A strict-correlation bound on the ground state of four electrons hopping on 10 sites of a triangular lattice

A finite lattice model has four spin-polarized electrons, at most one per site. Along two unit vectors at 60°, the sites are A (0,0), B (1,0), C (3,0), D (1,1), E (2,1), F (3,1), G (4,1), H (1,2), J (2,2), K (3,2):

  A B   C
     D E F G
      H J K

The Coulomb pair energy 100/r is rounded to w = 100, 58, 50, 38, 33, 29, 28, 23, 22 at squared distances r² = 1, 3, 4, 7, 9, 12, 13, 19, 21. With n_i counting the particles on site i, the Hamiltonian is Ĥ = T + W, where W is the total repulsion and T hops with amplitude −t = −50 along the bonds AB, BD, CE, CF, DE, DH, EF, EH, EJ, FG, FJ, FK, GK, HJ, JK. E₀ is its lowest eigenvalue.

Bounds are rounded outwards (lower ones down, upper ones up). Gaps come from the printed numbers.

The pair energies are
    B  C   D   E   F   G   H   J   K
A 100 33  58  38  28  22  38  29  23
B     50 100  58  38  28  50  38  29
C         58 100 100  58  50  58  50
D            100  50  33 100  58  38
E                100  50 100 100  58
F                    100  58 100 100
G                         38  58 100
H                            100  50
J                                100

Upper bounds. Without hopping, the best configuration (list of occupied sites) is ACGH, with repulsion 33 + 22 + 38 + 58 + 50 + 38 = 239, so E₀ ≤ 239. A trial vector from diagonalizing 210 states gives E₀ ≤ −44.24, with ⟨n⟩ = A 0.67, B 0.34, C 0.66, D 0.29, E 0.28, F 0.29, G 0.41, H 0.46, J 0.19, K 0.42 (rounding makes them total 4.01). Gaps are relative to the 283.24 that hopping gains.

Lower bounds. For any potential u, Ĥ = (T + Σ u_i n_i) + (W − Σ u_i n_i). The first part describes free fermions, and is at least the sum of its lowest filled levels, which are rounded down here. The second is classical, and is at least its minimum over the 210 configurations.
1. Take u = 0. The filled levels sum to −180.87 − 95.58 − 55.07 − 32.19 = −363.71. The classical minimum is 239, at ACGH. So E₀ ≥ −124.71 (gap 28%).
2. Take the mean field of the trial occupations, Σ_{j≠i} w_ij ⟨n_j⟩, rounded and shifted: u = (0, 77, 59, 107, 146, 136, 53, 72, 123, 65). The filled levels sum to −75.24 − 30.17 − 3.10 + 38.36 = −70.15. The classical minimum is 332 − 399 = −67, at BEGJ. So E₀ ≥ −137.15 (gap 33%).
3. Maximize over u, which is Kohn–Sham theory with the strictly correlated functional, and round: u = (0, 35, 52, 56, 98, 88, 20, 40, 52, 25). The filled levels sum to −119.85 − 55.46 − 30.51 + 18.68 = −187.14. The classical minimum is 260 − 133 = 127, at ACDK (tied with 11 others). So E₀ ≥ −60.14 (gap 5.6%).

Before u is rounded, mixtures of the free ground states and of the classical minima share one density, A 0.61, B 0.39, C 0.63, D 0.30, E 0.29, F 0.30, G 0.38, H 0.43, J 0.24, K 0.44 (uncertified; rounding makes them total 4.01). The determinant of the filled levels is itself a trial state, with energy at most −41.3. The gap of 15.90 has two sources: the trial vector lies 2.30 above step 3's sum of levels and 13.60 above its classical minimum. Eight of the vector's likeliest configurations are
configuration | repulsion W | Σu | W − Σu above its minimum | probability
ACHK | 33 + 38 + 23 + 50 + 50 + 50 = 244 | 117 | 0 | 0.073
ACGH | 33 + 22 + 38 + 58 + 50 + 38 = 239 | 112 | 0 | 0.065
ACDK | 33 + 58 + 23 + 58 + 50 + 38 = 260 | 133 | 0 | 0.049
BCHK | 50 + 50 + 29 + 50 + 50 + 50 = 279 | 152 | 0 | 0.041
ACDG | 33 + 58 + 22 + 58 + 58 + 33 = 262 | 128 | 7 | 0.039
BCGH | 50 + 28 + 50 + 58 + 50 + 38 = 274 | 147 | 0 | 0.037
ACEK | 33 + 38 + 23 + 100 + 50 + 58 = 302 | 175 | 0 | 0.029
ACFH | 33 + 28 + 38 + 100 + 50 + 58 = 307 | 180 | 0 | 0.027

Changing the hopping, with u optimized anew and each gap relative to that hopping's gain:
t | E₀ ≥, with u = 0 | E₀ ≥, best u | E₀ ≤ | gap
2 | 224.4 | 237.088 | 237.445 | 23%
5 | 202.6 | 227.96 | 230.48 | 30%
20 | 93.5 | 144.23 | 155.30 | 13%
50 | −124.8 | −60.14 | −44.24 | 5.6%
200 | −1215.8 | −1140.42 | −1119.57 | 1.5%